A one-dimensional cluster ABC with contact forces

The real line holds one particle A of mass 3, one particle B of mass 5 and one particle C of mass 1. H = Σpᵢ²/2mᵢ + Σgᵢⱼδ(xᵢ − xⱼ) over three pairs (ħ = 1), where g(AB) = −2, g(AC) = −1 and g(BC) = −4. Is ABC stable, and where is the bottom E of its spectrum?

Decimal bounds, including those on the margin of stability, are rounded outwards (lower ones down, upper ones up). Percentages come from the printed bounds.

A pair of reduced mass μ has the cusp exp(−κ|x|), with κ = −μg: κ(AB) = 2 × 15/8 = 15/4, κ(AC) = 1 × 3/4 = 3/4 and κ(BC) = 4 × 5/6 = 10/3. So AB is bound at −½ × 15/4 × 2 = −15/4, AC is bound at −½ × 3/4 × 1 = −3/8 and BC is bound at −½ × 10/3 × 4 = −20/3.

Hall–Post: the internal kinetic energy is the sum of the pairs' relative ones with weights (mᵢ + mⱼ)/9, and each weight divides that pair's energy. That gives E ≥ −(15/4)/(8/9) − (3/8)/(4/9) − (20/3)/(2/3) = −241/16 = −15.0625.

Barta: E is at least the least Hψ/ψ of any positive ψ. The product ψ of the three cusps cancels every δ, and decays in each gap at the rate a = Σκ of the pairs spanning it. With vᵢ = −∂ᵢ ln ψ/mᵢ, the three orderings up to reflection have
ordering | a | v | Hψ/ψ = −Σ½mv² | probability
ABC | 9/2, 49/12 | −3/2, 1/12, 49/12 | −27/8 − 5/288 − 2401/288 = −563/48 | 85/188
ACB | 9/2, 85/12 | −3/2, −31/12, 17/12 | −27/8 − 961/288 − 1445/288 = −563/48 | 49/188
BAC | 85/12, 49/12 | −17/12, 1, 49/12 | −1445/288 − 3/2 − 2401/288 = −713/48 | 27/94
The least value, in BAC, proves E ≥ −713/48 ≥ −14.8542. The probabilities go as 1/Πa, and averaging gives E ≤ −14243/1128 ≤ −12.6267.

The v need not be a gradient. Squaring ∂ᵢ + mᵢvᵢ proves E ≥ −max Σ½mv² whenever the separation speeds of two neighbours, before and after their exchange, add up to at least −2g: 4 for AB, 2 for AC and 8 for BC. The optimum rounds to this, with v reversed and negated in mirror images.
ordering | v | Σ½mv²
ABC | −1.62, 0.13, 4.17 | 12.6733
ACB | −1.65, −2.48, 1.48 | 12.63495
BAC | −1.31, 0.94, 3.77 | 12.7221
In ABC, for instance, AB has 1.75 + 2.25 = 4 with BAC and BC has 4.04 + 3.96 = 8 with ACB. Hence E ≥ −12.7221.

For an upper bound, let the rate in a gap depend freely on the two groups that it separates: a = 4.7 for A–BC, 7.1 for B–AC and 4 for C–AB.
ordering | probability, rounded to sum to 1 | v | Σ½mv² | contacts Σga
ABC | 0.4494 | −47/30, 0.14, 4 | 11.73 | −9.4 − 16 = −25.4
ACB | 0.2531 | −47/30, −2.4, 1.42 | 11.60 | −4.7 − 28.4 = −33.1
BAC | 0.2975 | −1.42, 31/30, 4 | 14.64 | −14.2 − 4 = −18.2
The unrounded entries give E ≤ −12.6431, and sums of 3, 8 and 24 such functions give −12.6496, −12.6570 and −12.6592 (0.59 s).

Against E ≤ −12.6592, relative gaps are 19% for Hall–Post, 17% for Barta and 0.16% for the unrounded v, whose bound is −12.6796 (7 ms). Uncertified, the optimum's multipliers (and the trial state) give probability 0.435 (0.440) to ABC, 0.321 (0.308) to BAC and 0.244 (0.252) to ACB, while ⟨δ⟩ is 4.22 (4.22) for AB, 2.42 (2.41) for AC and 3.63 (3.62) for BC.

Thresholds are −20/3 for A + BC, −15/4 for C + AB and −3/8 for B + AC. So ABC is stable, by at least 5.9925 and at most 6.0130, against A + BC.